A one-dimensional cluster A₂BC with contact forces

The real line holds two bosons A of mass 9, one particle B of mass 4 and one particle C of mass 9. H = Σpᵢ²/2mᵢ + Σgᵢⱼδ(xᵢ − xⱼ) over six pairs (ħ = 1), where g(AA) = 0, g(AB) = −4, g(AC) = −1 and g(BC) = −4. Is A₂BC stable, and where is the bottom E of its spectrum?

Decimal bounds, including those on the margin of stability, are rounded outwards (lower ones down, upper ones up). Percentages come from the printed bounds.

A pair of reduced mass μ has the cusp exp(−κ|x|), with κ = −μg: κ(AA) = 0 × 9/2 = 0, κ(AB) = 4 × 36/13 = 144/13, κ(AC) = 1 × 9/2 = 9/2 and κ(BC) = 4 × 36/13 = 144/13. So AB is bound at −½ × 144/13 × 4 = −288/13, AC is bound at −½ × 9/2 × 1 = −9/4 and BC is bound at −½ × 144/13 × 4 = −288/13.

Hall–Post: the internal kinetic energy is the sum of the pairs' relative ones with weights (mᵢ + mⱼ)/31, and each weight divides that pair's energy. That gives E ≥ −2 × (288/13)/(13/31) − 2 × (9/4)/(18/31) − (288/13)/(13/31) = −112375/676 ≥ −166.2353.

Barta: E is at least the least Hψ/ψ of any positive ψ. The product ψ of the six cusps cancels every δ, and decays in each gap at the rate a = Σκ of the pairs spanning it. With vᵢ = −∂ᵢ ln ψ/mᵢ, the six orderings up to reflection have
ordering | a | v | Hψ/ψ = −Σ½mv² | probability, rounded to sum to 1
AABC | 405/26, 405/13, 261/13 | −45/26, −45/26, 36/13, 29/13 | −18225/1352 − 18225/1352 − 2592/169 − 7569/338 = −43731/676 | 0.1807
AACB | 405/26, 405/13, 432/13 | −45/26, −45/26, −3/13, 108/13 | −18225/1352 − 18225/1352 − 81/338 − 23328/169 = −111699/676 | 0.1092
ABAC | 405/26, 693/26, 261/13 | −45/26, −36/13, 19/26, 29/13 | −18225/1352 − 2592/169 − 3249/1352 − 7569/338 = −36243/676 | 0.2112
ABCA | 405/26, 693/26, 405/26 | −45/26, −36/13, 16/13, 45/26 | −18225/1352 − 2592/169 − 1152/169 − 18225/1352 = −33201/676 | 0.2723
ACAB | 405/26, 693/26, 432/13 | −45/26, −16/13, −19/26, 108/13 | −18225/1352 − 1152/169 − 3249/1352 − 23328/169 = −108657/676 | 0.1276
BAAC | 432/13, 693/26, 261/13 | −108/13, 19/26, 19/26, 29/13 | −23328/169 − 3249/1352 − 3249/1352 − 7569/338 = −111699/676 | 0.0990
The least value, in AACB and BAAC, proves E ≥ −111699/676 ≥ −165.2353. The probabilities go as 1/Πa, and averaging with their unrounded values gives E ≤ −933633/10226 ≤ −91.2999.

The v need not be a gradient. Squaring ∂ᵢ + mᵢvᵢ proves E ≥ −max Σ½mv² whenever the separation speeds of two neighbours, before and after their exchange, add up to at least −2g: 0 for AA, 8 for AB, 2 for AC and 8 for BC. The optimum rounds to this, with v reversed and negated in mirror images.
ordering | v | Σ½mv²
AABC | −2.16, −2.16, 2.03, 3.43 | 103.17425
AACB | −1.41, −1.41, −0.08, 6.52 | 102.9425
ABAC | −3.26, −2.31, 1.5, 2.77 | 103.14945
ABCA | −3.34, −2.21, 1.79, 2.52 | 102.96365
ACAB | −1.65, −0.97, −0.3, 6.57 | 103.2201
BAAC | −6.52, 0.53, 0.53, 1.85 | 102.95015
In ACAB, for instance, AC has 0.68 + 1.32 = 2 with CAAB, CA has 0.67 + 1.33 = 2 with AACB and AB has 6.87 + 1.13 = 8 with ACBA. Hence E ≥ −103.2201.

For an upper bound, let the rate in a gap depend freely on the two groups that it separates: a = 20.7 for A–ABC, 28.5 for B–A₂C, 23.7 for C–A₂B, 33.1 for A₂–BC and 30.4 for AB–AC.
ordering | probability | v | Σ½mv² | contacts Σga
AABC | 0.1706 | −2.3, −62/45, 2.35, 79/30 | 74.60 | −132.4 − 94.8 = −227.2
AACB | 0.1418 | −2.3, −62/45, 23/45, 7.125 | 135.1 | −33.1 − 114 = −147.1
ABAC | 0.1857 | −2.3, −2.425, 67/90, 79/30 | 69.27 | −82.8 − 121.6 − 23.7 = −228.1
ABCA | 0.2126 | −2.3, −2.425, 97/90, 2.3 | 64.60 | −82.8 − 121.6 − 20.7 = −225.1
ACAB | 0.1544 | −2.3, −97/90, 19/90, 7.125 | 130.8 | −20.7 − 30.4 − 114 = −165.1
BAAC | 0.1349 | −7.125, −19/90, 67/90, 79/30 | 135.4 | −114 − 23.7 = −137.7
The unrounded entries give E ≤ −96.9645, and sums of 3, 8 and 24 such functions, with identical particles told apart and then symmetrized, give −97.6585, −98.3342 and −98.6660 (1.3 s).

Against E ≤ −98.6660, relative gaps are 68% for Hall–Post, 67% for Barta and 4.5% for the unrounded v, whose bound is −103.0655 (10 ms). Uncertified, the optimum's multipliers (and the trial state) give probability 0.166 (0.196) to ABCA, 0.151 (0.177) to ABAC and 0.149 (0.165) to AABC, the trial state's three likeliest orderings, while ⟨δ⟩ is 8.75 (10.03) for AA, 15.19 (14.21) for AB, 11.04 (11.97) for AC and 15.63 (14.79) for BC.

The same bound on the fragments gives thresholds of at least −59.6897 for A + ABC, at least −51.4727 for C + A₂B, −1269/52 for AB + AC, −288/13 for A₂ + BC and at least −4.8231 for B + A₂C. So A₂BC is stable, by at least 38.9763, or about 40% of |E|.